Bounds from concavity in the spinless t–V model on a chain with hexagons and four sites per cell at n = 1/4

Spinless fermions move on an infinite one-dimensional lattice with sites A, B, C and D in each cell. Each cell's bonds, with the far end's cell offset in brackets, are of three types:
  α: A–D, B–C
  β: C–D, A–B(1)
  γ: B–C(1), D–A(1)
Each site has three bonds.

  H = Σ_bonds [−t T_ij + V n_i n_j],

with T_ij = c†_i c_j + h.c. and n_i = c†_i c_i. Here t = 1 and V = 2. There are n = 1/4 fermions per site, or 1 per cell, and e is the ground-state energy per site. What do energy bounds at other values of V prove about w = ⟨∂H/∂V⟩ per site, in any ground state at V = 2?

Bounds on e and w are rounded outwards (lower ones down, upper ones up). Gaps come from the printed numbers.

Here w = 0.5⟨n_i n_j on α bonds⟩ + 0.5⟨n_i n_j on β bonds⟩ + 0.5⟨n_i n_j on γ bonds⟩, averaged over equivalent terms. The ground state at V = 2 is a trial state at any other V, so e(V) ≤ e(2) + (V − 2)w. A lower bound at a larger V therefore limits w from below, and one at a smaller V from above.

Lower bounds come from Anderson's argument. In a symmetry-averaged state equivalent terms have equal means, so one cell of H − μ Σ n_i has the same mean as any cluster operator h with the same total coefficient for each type of term. That mean is at least the lowest level of h over all particle numbers. All sites are equivalent. The coefficients are optimized on the sites A0 B0 C0 D0 B1 C1, and then on A0 B0 C0 D0 A1 B1 C1 D1 A2 B2 C2 D2 C3, in 2 s a point. Sites are named by position, so B1 is site B of cell 1. Upper bounds are from matrix-product states of bond dimension up to 56. The gap between the two is given relative to the energy that the upper bound gains over uncorrelated sites, filled at random.

At V = 2, with sites numbered from 1 as listed, the coefficients on six sites, at μ = −1.46, round to
  h = −0.62 T_14 − 1.38(T_23 + T_56)/2 − 2(T_15 + T_34)/2 − 2 T_26 + 1.02 n_1 n_4 + 2.98(n_2 n_3 + n_5 n_6)/2 + 4(n_1 n_5 + n_3 n_4)/2 + 4 n_2 n_6 + 1.31(n_1 + n_4)/2 + 3.29(n_2 + n_6)/2 + 1.24(n_3 + n_5)/2.
With 0, 1, 2, … fermions the lowest levels are about 0.00, −1.028, −1.031, −0.38, 3.69, 8.61, 17.84. The proved minimum gives e ≥ [−1.0312 − 1.46]/4 ≥ −0.623.

At V = 4, the coefficients on six sites, at μ = −1.3, round to
  h = −0.62 T_14 − 1.38(T_23 + T_56)/2 − 2(T_15 + T_34)/2 − 2 T_26 + 2.16 n_1 n_4 + 5.84(n_2 n_3 + n_5 n_6)/2 + 8(n_1 n_5 + n_3 n_4)/2 + 8 n_2 n_6 + 1.13(n_1 + n_4)/2 + 3.06(n_2 + n_6)/2 + 1.01(n_3 + n_5)/2.
The levels are about 0.00, −1.136, −1.137, 0.11, 6.75, 14.68, 29.20. The proved minimum gives e ≥ [−1.1374 − 1.3]/4 ≥ −0.610.

The table's other lower bounds, including all those on 13 sites, come from separate certificates that are not shown. Unless stated otherwise, what follows uses the better lower bound in each row.
V | lower bound, 6 sites | lower bound, 13 sites | upper bound | uncorrelated sites | gap
0 | −0.647 | −0.556 | – | – | –
0.5 | −0.639 | −0.539 | – | – | –
1 | −0.633 | −0.525 | −0.480 | 0.094 | 7.8%
1.5 | −0.627 | −0.514 | – | – | –
2 | −0.623 | −0.506 | −0.458 | 0.188 | 7.4%
3 | −0.615 | −0.493 | – | – | –
4 | −0.610 | −0.484 | −0.427 | 0.375 | 7.1%
6 | −0.602 | −0.472 | – | – | –
8 | −0.596 | −0.465 | – | – | –

The chords from V = 2 are:
  to 0: w ≤ (−0.458 + 0.556)/2 ≤ 0.049
  to 0.5: w ≤ (−0.458 + 0.539)/1.5 ≤ 0.054
  to 1: w ≤ (−0.458 + 0.525) ≤ 0.067
  to 1.5: w ≤ (−0.458 + 0.514)/0.5 ≤ 0.112
  to 3: w ≥ (−0.493 + 0.458) ≥ −0.035
  to 4: w ≥ (−0.484 + 0.458)/2 ≥ −0.013
  to 6: w ≥ (−0.472 + 0.458)/4 ≥ −0.004
  to 8: w ≥ (−0.465 + 0.458)/6 ≥ −0.002
So −0.002 ≤ w ≤ 0.049, from V = 8 and 0. The trial state has 0.021 (uncertified). With six sites the range is −0.023 to 0.095. The short chord to 3 is not the best, and over so small a step the gap 0.048 amounts to 0.048 in w.

At V = 1 the best chords go to 8 and 0: w ≥ (−0.465 + 0.480)/7 ≥ 0.002 and w ≤ (−0.480 + 0.556) ≤ 0.076, against 0.033 in the trial state.
At V = 4 the best chords go to 8 and 0.5: w ≥ (−0.465 + 0.427)/4 ≥ −0.010 and w ≤ (−0.427 + 0.539)/3.5 ≤ 0.032, against 0.009 in the trial state.
These two ranges overlap, so they do not prove that w changes at all. Concavity also fills in the table: e(2.5) is at least the average of −0.506 and −0.493, so at least −0.500, and at most −0.458 + 0.5 × (0.049) ≤ −0.433.